Certified correlations of a spin-½ Heisenberg strip with four sites, one triangle and one hexagon per cell

Each cell n ∈ ℤ has spins aₙ, bₙ, cₙ and dₙ of length ½ (ħ = 1), and

H = Σₙ [aₙ·bₙ + aₙ·cₙ + cₙ·aₙ₊₁ + bₙ·dₙ + dₙ·bₙ₊₁ + cₙ·cₙ₊₁].

Bound the mean of O = bₙ·cₙ, averaged over n, in every ground state, and then other correlations.

Bounds are rounded outwards (lower ones down, upper ones up). Widths come from the printed bounds.

The spectrum of O runs from −0.75 to 0.25. A matrix-product state of bond dimension χ = 48 has energy at most U = −1.8113 per cell. A ground state of H is a trial state for H + tΣₙO, so if that operator's energy is at least L(t), then t⟨O⟩ ≥ L(t) − U.

For t = 1, that operator is the sum of the translates of

K = a₂·b₂ + a₂·c₂ + c₁·a₂ + b₂·d₂ + d₁·b₂ + c₁·c₂ + b₂·c₂.

The sectors of K begin at −1.75 for total spin 0, −2.180 for 1, −0.868 for 2 and 1.75 for 3. The lowest is a root of 64λ³ + 80λ² − 132λ − 5. So ⟨O⟩ ≥ (−2.180 + 1.8113)/1 ≥ −0.369.

Averaged over translations, any state's density matrix on the consecutive sites c₁, d₁, a₂, b₂, c₂, d₂, a₃, b₃, c₃, d₃, a₄ (written c₁…a₄) has equal marginals on its first and last seven spins. Minimizing the energy over all such matrices, at round values of t picked with hindsight from the optimization below, gives:

t | L(t) | ⟨O⟩
−1 | −2.021 | ≤ 0.210
−0.5 | −1.917 | ≤ 0.212
−0.2 | −1.8748 | ≤ 0.318
0.5 | −1.831 | ≥ −0.040
1 | −1.846 | ≥ −0.035
2 | −2.136 | ≥ −0.163

With t optimized for each side, and shown rounded, the interval closes as follows. Each row rests on separate certificates, which are not printed. At infinite t, H drops out, which leaves a bound on O alone, such as an end of its spectrum. Widths are fractions of the operator's spectral range.

best cluster tried of each length, by L(0) | L(0) | best t (lower, upper) | ⟨O⟩ | width | time
c₁…d₂ | −2.00001 | 1.18, −∞ | −0.253 to 0.25 | 50% | 0.05 s
c₁…a₃ | −1.982 | 1.516, −5.0 | −0.207 to 0.243 | 45% | 0.06 s
a₁…d₂ | −1.980 | 1.56, −2.77 | −0.199 to 0.233 | 43% | 0.1 s
c₁…c₃ | −1.915 | 0.95, −2.34 | −0.076 to 0.228 | 30% | 0.2 s
c₁…d₃ | −1.879 | 0.83, −1.14 | −0.037 to 0.215 | 25% | 0.4 s
c₁…a₄ | −1.856 | 0.74, −0.64 | −0.027 to 0.208 | 24% | 2 s

Without any U, c₁…a₄ allows −0.75 to 0.25; with U = −1.12499 (χ = 1), −0.502 to 0.25; with U = −1.525 (χ = 2), −0.283 to 0.25; with U = −1.746 (χ = 4), −0.100 to 0.243; with U = −1.791 (χ = 8), −0.052 to 0.227.

The same method bounds other means. The last two columns, from the density matrix that gives L(0) and from the trial state, are uncertified.

operator | spectral range | proved on c₁…a₄ | width | at L(0) | trial state
aₙ·bₙ | 1 | −0.537 to −0.183 | 35% | −0.387 | −0.374
aₙ·cₙ | 1 | −0.640 to 0.036 | 68% | −0.196 | −0.243
bₙ·dₙ | 1 | −0.576 to −0.211 | 37% | −0.401 | −0.388
cₙ·cₙ₊₁ | 1 | −0.461 to 0.192 | 65% | −0.297 | −0.175
bₙ·cₙ | 1 | −0.027 to 0.208 | 24% | 0.082 | 0.102
cₙ·dₙ | 1 | −0.325 to 0.027 | 35% | −0.096 | −0.128
dₙ·aₙ₊₁ | 1 | 0.056 to 0.247 | 19% | 0.201 | 0.191
bₙ·aₙ₊₁ | 1 | −0.292 to −0.005 | 29% | −0.154 | −0.136
dₙ·cₙ₊₁ | 1 | −0.266 to 0.045 | 31% | −0.085 | −0.090

The signs of ⟨aₙ·cₙ⟩, ⟨cₙ·cₙ₊₁⟩, ⟨bₙ·cₙ⟩, ⟨cₙ·dₙ⟩ and ⟨dₙ·cₙ₊₁⟩ stay open.